Counting the vibrational levels of ⁶³Cu–⁴⁰Ar

Let ρ = r/(4.2 Å) > 0 be the scaled separation in ⁶³Cu–⁴⁰Ar, and u = 1/ρ. Without rotation, in cm⁻¹,

H = −B d²/dρ² + V, B = 0.0391, V = −155.2u⁶ + 22.6u⁸ + 67.9u¹⁰.

B belongs to the reduced mass 24.44 daltons. V was fitted to counterpoise-corrected CCSD(T) energies in a diffuse triple-zeta basis from 3.5 to 9.2 Å (rms error 5% of the depth), so its coefficients are not the true long-range constants. The rounded numbers define H, whose continuum starts at 0.

Bound the number N of negative eigenvalues, and the scattering length of this model. All claims are about this model, not about experiment.

Bounds on the scattering length, and figures marked "at least" or "at most", are rounded outwards (lower ones down, upper ones up).

The substitution ψ(ρ) = ρφ(u) turns ⟨H⟩/B into ∫(φ′² + qφ²)du, where bound states have φ(0) = 0, and

q = V/(Bu⁴) ≈ −3969u² + 578u⁴ + 1737u⁶.

The long tail is now a finite well, since q ≥ 0 beyond u ≈ 1.16386. Bargmann's bound is the integral of u|q| over that well, about 1820.78 − 239.43 − 730.81 = 850.54, so N ≤ 850.

The curve Au¹⁰ − Cu⁶ is solvable at zero energy, by u·exp(−√(A/B)u⁴/4) times Laguerre polynomials, and gains a level each time C/√(AB) passes 5, 13, 21, …. It lies under V for A = 65 and C = 155.2, as 22.6u² + 2.9u⁴ ≥ 0. Then C/√(AB) = 97.35, so N ≤ 12.

By Sturm's oscillation theorem, N is the number of nodes of the solution of φ″ = qφ that decays into the repulsive wall; it need not vanish at u = 0. Enclose q between staircases and integrate from a point beyond which q ≥ 0. The higher staircase, started with φ = 0, raises H and can only lose nodes. The lower one, started with φ′ = 0, can only gain them. On 4 steps of 0.3, with the phase 0.3√(−q) of each step in units of π:

u | q at most | phase | nodes so far | q at least | phase | nodes so far
1.2 to 0.9 | 670 | – | 0 | −1920 | 4.18 | 4
0.9 to 0.6 | −1270 | 3.40 | 3 | −1930 | 4.20 | 8
0.6 to 0.3 | −350 | 1.79 | 5 | −1280 | 3.42 | 12
0.3 to 0 | 0 | – | 6 | −360 | 1.81 | 14

These staircases give 6 ≤ N ≤ 14. Once the two counts agree, no level crosses zero between the staircases, and the scattering length −4.2φ′(0)/φ(0) Å lies between theirs. Starting from u = 1.4:

steps | N | scattering length (Å) | time
16 | 9 to 11 | no bound | 20 ms
64 | 10 to 11 | no bound | 90 ms
256 | 10 | [−11, 7] | 20 ms
1024 | 10 | [−2.1, 1.8] | 60 ms
4096 | 10 | [−0.54, 0.42] | 300 ms
16384 | 10 | [−0.18, 0.07] | 0.97 s
65536 | 10 | [−0.083, −0.022] | 3.7 s

So ⁶³Cu–⁴⁰Ar has exactly 10 vibrational levels in this model. Bargmann's integral is 85.1 times that, and the solvable curve has 2 too many. The semiclassical count, the integer part of ∫√(−q)du/π + 3/8 = 10.750, is right. Gribakin and Flambaum's estimate of the length is 15.9348(1 − tan 10.2501598π) = −0.01601 Å, which is too high by at least 0.0059 Å. Some other isotopes, with 65536 steps:

pair | B | semiclassical | N | scattering length (Å)
⁶³Cu–³⁶Ar | 0.04175 | 10.42 | 10 | [19.909, 19.938]
⁶⁵Cu–³⁶Ar | 0.04128 | 10.47 | 10 | [17.052, 17.080]
⁶³Cu–³⁸Ar | 0.04036 | 10.59 | 10 | [11.344, 11.376]
⁶⁵Cu–³⁸Ar | 0.03989 | 10.65 | 10 | [7.926, 7.963]

Gaps and ratios use the printed bounds unless stated. Intermediate decimals and uncertified values are each rounded from full precision.